Bosons at fillings 1/2, 3/2 and 20 of the lowest Landau level, between two metal gates and a contact force

Spinless bosons on the infinite plane are confined to the lowest Landau level, with ν particles per flux quantum. Lengths are in magnetic lengths. Metal planes lie at distance 1.5 on both sides. The pair potential is v(r) = 2 Σⱼ (−1)ʲ/√(r² + 9j²), summed over all integers j, with transform v̂(k) = 2 × 2π tanh(1.5k)/k. A contact force adds the pseudopotential V₀ = 1. We bound ε, the least interaction energy per particle less the uniform mean field, in this projected model.

Bounds are rounded outwards: lower ones and their terms down, and upper ones (the trial states' energies) up. Gaps and percentages come from the printed numbers.

The guiding centres Rⱼ have a structure factor s = ⟨|Σⱼ exp(ik·Rⱼ)|²⟩/N ≥ 0, averaged over angles and without the mean density's peak. Write x = k² and [f] = ∫s f exp(−x/2) dx. A particle has on average aₘ = 2ν − 2(−1)ᵐ + [Lₘ] ≥ 0 partners of relative angular momentum m, with Laguerre's Lₘ(x). The statistics make aₘ = 0 for odd m. With U = 1 + v̂/(4π), ε = ε₀ + [U]/2, where ε₀ = −½∫U exp(−x/2) dx = −1.8421, rounded down. Since s ≥ 0, any W ≤ U has [W] ≤ [U]. A certificate is a W whose moment the constraints bound from below. Interval arithmetic proves each inequality for all x > 0.

ν = 1/2.
W = 1.67L₀ + 0.07L₁ = 1.74 − 0.07x ≤ U

x | 0.5 | 1 | 2 | 4 | 7 | 10 | 15
U | 2.111 | 1.905 | 1.687 | 1.498 | 1.378 | 1.316 | 1.258
W | 1.705 | 1.670 | 1.600 | 1.460 | 1.250 | 1.040 | 0.690

So [W] = 3.2 − 3.48ν + 1.67a₀, and ε ≥ −1.8421 + 0.7300 = −1.1121.

ν = 3/2.
W = −0.248L₁ + 0.034L₃ = −0.214 + 0.146x + 0.102x²/2 − 0.034x³/6 ≤ U

x | 0.5 | 1 | 2 | 4 | 7.4 | 10 | 15
U | 2.111 | 1.905 | 1.687 | 1.498 | 1.367 | 1.316 | 1.258
W | −0.129 | −0.023 | 0.237 | 0.823 | 1.363 | 0.679 | −5.674

So [W] = 0.428 + 0.428ν, and ε ≥ −1.843 + 0.535 = −1.308.

ν = 20. Use the same certificate.

So [W] = 0.428 + 0.428ν, and ε ≥ −1.843 + 4.494 = 2.651.

From above, a condensate with one vortex in each cell of area 2π has ε = νΣU(G²) exp(−G²/2), over nonzero reciprocal vectors. The triangular lattice's first shells, of six each, have G² = 4π/√3 times 1, 3 and 4, where U = 1.371, 1.214 and 1.186. The table sums all shells, unrounded. Laughlin's 1/p state has aₘ = 0 for m < p, so its energy is at most the largest that the constraints then allow.

State | ν = 1/2 | ν = 3/2 | ν = 20
triangular vortex lattice | 0.110 | 0.33 | 4.38
square vortex lattice | 0.126 | 0.38 | 5.03
Laughlin fluid | −0.934 (1/2) | – | –
domains of Laughlin's 1/2 and a vortex lattice | – | 0.72 (lattice at ν = 7/4) | –

Optimized lower bounds follow, first from the pair constraints up to a given m, and last with one group of them left out.

Constraints | ν = 1/2 | ν = 3/2 | ν = 20 | Time
s ≥ 0 alone | −1.843 | −1.85 | −1.85 | –
m ≤ 1 | −1.094 | −1.85 | −1.85 | 0.02 s
m ≤ 3 | −1.094 | −1.31 | 2.66 | 0.04 s
m ≤ 5 | −1.089 | −1.25 | 2.78 | 0.04 s
m ≤ 7 | −1.087 | −1.25 | 2.78 | 0.05 s
m ≤ 11 | −1.086 | −1.24 | 2.79 | 0.07 s
m ≤ 15 | −1.086 | −1.24 | 2.80 | 0.1 s
m ≤ 19 | −1.086 | −1.24 | 2.80 | 0.2 s
m ≤ 19 without the statistics' zeros | −1.093 | −1.85 | −1.85 | –
m ≤ 19 without aₘ ≥ 0 | −1.514 | −1.30 | 2.75 | –

With gaps relative to |ε₀|:
At ν = 1/2, −1.086 ≤ ε ≤ −0.934 (8.3%).
At ν = 3/2, −1.24 ≤ ε ≤ 0.33 (85%).
At ν = 20, 2.80 ≤ ε ≤ 4.38 (86%).

The first amplitudes at the relaxations' optima are uncertified, and 0 means under 0.0005.

m | 0 | 2 | 4 | 6
pseudopotential Vₘ | 2.02 | 0.103 | 0.0296 | 0.0112
ν = 1/2: aₘ with pair constraints | 0 | 1.58 | 5.18 | 0
ν = 3/2: aₘ with pair constraints | 1.87 | 10.47 | 0 | 8.32
in the best trial state | 3.48 | 9.20 | 0 | 12.86
ν = 20: aₘ with pair constraints | 44.77 | 123.97 | 0 | 165.88
in the best trial state | 46.38 | 122.63 | 0 | 171.42